Thermal correlation of the spin-½ XY antiferromagnet on the sawtooth chain at T = 6

The infinite sawtooth chain has sites A and B in each cell (x). With a bare letter meaning cell 0, the bonds of type 1 are the translates of A–B and A–B(−1); those of type 2 are the translates of A–A(1). Each site has Pauli matrices X, Y, Z, and H is the sum of XᵢXⱼ + YᵢYⱼ over bonds of type 1 and (1/4) XᵢXⱼ + (1/4) YᵢYⱼ over bonds of type 2. Bound ⟨X₁X₂⟩, where spin 1 is on A and spin 2 is on B, in any equilibrium state at temperature T = 6 that has all of H's symmetries.

Bounds are rounded outwards (lower ones down, upper ones up), unless marked "about". Gaps come from the printed numbers.

In equilibrium no local operator a can lower the free energy, which gives the energy–entropy balance ⟨a†[H,a]⟩/T ≥ ⟨a†a⟩ ln(⟨a†a⟩/⟨aa†⟩). The right side is convex, and so at least its tangent (1 + t)⟨a†a⟩ − c⟨aa†⟩ whenever c ≥ eᵗ.

Number the nearby sites 3 = B(−1), 4 = A(1), 5 = A(−1). Then [H, X₁] = −2iZ₁Y₂ − 2iZ₁Y₃ − (1/2)iZ₁Y₄ − (1/2)iZ₁Y₅ and [H, Z₁] = −2iY₁X₂ + 2iX₁Y₂ − 2iY₁X₃ + 2iX₁Y₃ − (1/2)iY₁X₄ − (1/2)iY₁X₅ + (1/2)iX₁Y₄ + (1/2)iX₁Y₅, and so on. Symmetry, with complex conjugation, reduces the averages needed below to m₁ = ⟨X₁X₂⟩, m₂ = ⟨Z₁Z₂⟩, m₃ = ⟨X₁X₄⟩, m₄ = ⟨X₂X₃⟩ and m₅ = ⟨X₂X₅⟩. Each inequality is scaled to whole numbers.

For a lower bound:
a = X₁X₂ + Y₁Y₂ − Z₁Z₂ has ⟨a†a⟩ = 3 + 4m₁ − 2m₂, ⟨aa†⟩ = 3 + 4m₁ − 2m₂ and ⟨a†[H,a]⟩ = −18m₁ − 12m₃ − 8m₄ − 2m₅, and with t = 0, c = 1 gives −9m₁ − 6m₃ − 4m₄ − m₅ ≥ 0.
a = X₂ − X₁ − iY₁Z₂ has ⟨a†a⟩ = 3 − 4m₁ − 2m₂, ⟨aa†⟩ = 3 + 2m₂ and ⟨a†[H,a]⟩ = 4 − 20m₁ − 4m₂ + 2m₃, and with t = 1/4, c = 9/7 gives 65 + 140m₁ + 370m₂ + 28m₃ ≥ 0.
a = Z₂ − iX₁Y₂ + iY₁X₂ − Z₁ has ⟨a†a⟩ = 4 − 8m₁ − 4m₂, ⟨aa†⟩ = 4 + 8m₁ − 4m₂ and ⟨a†[H,a]⟩ = 16 − 46m₁ − 16m₂ + 4m₃ + 8m₄ + 2m₅, and with t = 1, c = 11/4 gives 17 + 91m₁ − 17m₂ + 2m₃ + 4m₄ + m₅ ≥ 0.
Added with weights 12, 1, 21, these make 422 + 1943m₁ + 13m₂ − 2m₃ + 36m₄ + 9m₅ ≥ 0. As no m exceeds 1 in size, m₁ ≥ −482/1943, about −0.248.

For an upper bound:
a = X₁X₂ + Y₁Y₂ + Z₁Z₂ has ⟨a†a⟩ = 3 − 4m₁ − 2m₂, ⟨aa†⟩ = 3 − 4m₁ − 2m₂ and ⟨a†[H,a]⟩ = −14m₁ + 4m₃ + 8m₄ + 2m₅, and with t = 0, c = 1 gives −7m₁ + 2m₃ + 4m₄ + m₅ ≥ 0.
a = X₁ − iY₁Z₂ + iZ₁Y₂ has ⟨a†a⟩ = 3 + 2m₂, ⟨aa†⟩ = 3 − 4m₁ − 2m₂ and ⟨a†[H,a]⟩ = −4 − 16m₁ − 4m₂, and with t = −1/8, c = 23/26 gives −199 − 1936m₁ − 1306m₂ ≥ 0.
a = −iX₁Y₂ + iY₁X₂ + Z₁ has ⟨a†a⟩ = 3 + 4m₁ − 2m₂, ⟨aa†⟩ = 3 − 4m₁ − 2m₂ and ⟨a†[H,a]⟩ = −8 − 34m₁ + 8m₂ − 4m₃ − 8m₄ − 2m₅, and with t = −1/8, c = 23/26 gives −407 − 3964m₁ + 410m₂ − 208m₃ − 416m₄ − 104m₅ ≥ 0.
Added with weights 294, 1, 3, these make −1420 − 15886m₁ − 76m₂ − 36m₃ − 72m₄ − 18m₅ ≥ 0. As no m exceeds 1 in size, m₁ ≤ −609/7943, about −0.077.

Imposing this for every a on k connected sites, at 12 equally spaced t up to ±0.6875, with stationarity and positive density matrices on k + 1 sites, is a semidefinite program. Gaps are relative to the size of a 14-site cluster's uncertified −0.16.
k | shapes of k sites | unknown averages | m₁ ≥ | m₁ ≤ | gap | time
1 | 2 | 4 | −1.000 | 0.002 | 626% | 0.2 s
2 | 2 | 10 | −0.217 | −0.110 | 67% | 0.3 s
3 | 4 | 67 | −0.180 | −0.136 | 28% | 2 s

At k = 3, the range is [−0.666, 0.670] without the balance inequalities, [−0.286, −0.135] with only the negative t, [−0.180, −0.111] with only the positive t, and [−0.182, −0.134] with four t up to ±0.5625. Leaving out stationarity changes neither end by as much as 0.001. At other temperatures, with the t spaced to suit, it is [−0.043, −0.039] at T = 24, [−0.087, −0.075] at T = 12, [−0.355, −0.217] at T = 3 and [−0.580, −0.297] at T = 3/2.